Weighted Anderson clusters for a spin-(2, ½) Heisenberg strip with two sites, one pentagon and one hexagon per cell

Each cell n ∈ ℤ has spins aₙ and bₙ of lengths 2 and ½ (ħ = 1), and

H = Σₙ [aₙ·aₙ₊₁ + aₙ·bₙ₊₁ + bₙ·aₙ₊₂].

Bound the ground-state energy per cell, e, by sharing each coupling among its copies in a finite cluster, equally and then optimally.

Gaps come from the printed, rounded bounds.

If the translates of K add up to H, then e is at least K's lowest level. All bounds are verified and rounded outwards. On the consecutive sites a₁, b₁, a₂, b₂, a₃ (written a₁…a₃), equal shares give

K = (1/2) (a₁·a₂ + a₂·a₃) + a₁·b₂ + b₁·a₃.

The lowest sectors of K begin at −6.717 for total spin 0 (4 multiplets), −7.8591 for 1 (12), −6.815 for 2 (17) and −5.250 for 3 (16). So e ≥ −7.860.

On b₁…b₄, equal shares give

K = (1/2) (a₂·a₃ + a₃·a₄ + a₂·b₃ + a₃·b₄ + b₁·a₃ + b₂·a₄).

The lowest sectors of K begin at −5.391 for total spin 0 (16 multiplets), −6.390 for 1 (45), −7.364 for 2 (62) and −6.431 for 3 (61). So e ≥ −7.364.

The lowest multiplet has ⟨a₂·b₃⟩ = −1.44 and ⟨a₃·b₄⟩ = −1.21; ⟨b₁·a₃⟩ = −1.21 and ⟨b₂·a₄⟩ = −1.44. To first order, moving part of a positive coupling to a copy with a higher mean raises the level. Optimizing and rounding gives

K = 0.5 a₂·a₃ + 0.5 a₃·a₄ + 0.1 a₂·b₃ + 0.9 a₃·b₄ + 0.9 b₁·a₃ + 0.1 b₂·a₄.

The lowest sectors of K begin at −6.269 for total spin 1, −7.272 for 2, −7.080 for 3 and −6.836 for 4. So e ≥ −7.272.

Matrix-product states of bond dimension χ give e ≤ −4.706 (χ = 2), −5.112 (χ = 4), −5.416 (χ = 8), −5.723 (χ = 16), −5.798 (χ = 32) and −5.815 (χ = 48). For 6 of the 9 clusters tried, picked by their results, the table has the lower bound with equal shares, that level's total spin, and the bound with optimized shares. A gap is the distance to −5.815 as a fraction of |e| ≈ 5.815.

cluster | spins | states | equal shares | total spin | gap | optimized | gap | time
a₁…a₃ | 5 | 500 | −7.860 | 1 | 35% | −7.860 | 35% | 0.01 s
a₁…b₃ | 6 | 1000 | −7.608 | 3/2 | 31% | −7.570 | 30% | 0.05 s
b₁…b₄ | 7 | 2000 | −7.364 | 2 | 27% | −7.272 | 25% | 0.09 s
a₁…a₄ | 7 | 5000 | −6.727 | ½ | 16% | −6.335 | 8.9% | 0.1 s
a₁…b₄ | 8 | 10000 | −6.804 | 0 | 17% | −6.316 | 8.6% | 0.4 s
b₁…b₅ | 9 | 20000 | −6.737 | ½ | 16% | −6.309 | 8.5% | 1 s

So −6.309 ≤ e ≤ −5.815. The lower bound comes from the row b₁…b₅, whose shares are listed below. On b₁…b₄ optimizing gains 0.092. With the rest kept equal, reweighting aₙ·aₙ₊₁ alone recovers under 0.1% of the unrounded gain; aₙ·bₙ₊₁ alone, 46%; bₙ·aₙ₊₂ alone, 46% (separate gains need not add up).

On b₁…b₅, the rounded shares below, listed from left to right, prove e ≥ −6.309. At the optimum, some state of the lowest level gives all copies of a term one mean. The means are uncertified.

term | copies' means at equal shares | new shares | common mean at the optimum | trial state
aₙ·aₙ₊₁ | −4.90, −4.05, −4.90 | 0.29, 0.42, 0.29 | −4.462 | −4.050
aₙ·bₙ₊₁ | −0.63, −1.28, −1.28 | 0.87, 0.07, 0.06 | −0.923 | −0.883
bₙ·aₙ₊₂ | −1.28, −1.28, −0.63 | 0.06, 0.07, 0.87 | −0.923 | −0.883

With coupling J on bₙ·aₙ₊₂, the cluster b₁…b₄ has these rounded best shares. The upper bounds use χ ≤ 16.

J | equal-share bound | shares of aₙ·aₙ₊₁ | aₙ·bₙ₊₁ | bₙ·aₙ₊₂ | e ≥ | e ≤
0.25 | −6.441 | 0.5, 0.5 | 0.25, 0.75 | 0.25, 0 | −6.365 | −5.706
0.5 | −6.729 | 0.5, 0.5 | 0.25, 0.75 | 0.5, 0 | −6.642 | −5.577
1.5 | −8.045 | 0.5, 0.5 | 0, 1 | 1.25, 0.25 | −7.957 | −6.247
2 | −8.749 | 0.5, 0.5 | 0, 1 | 1.5, 0.5 | −8.662 | −6.902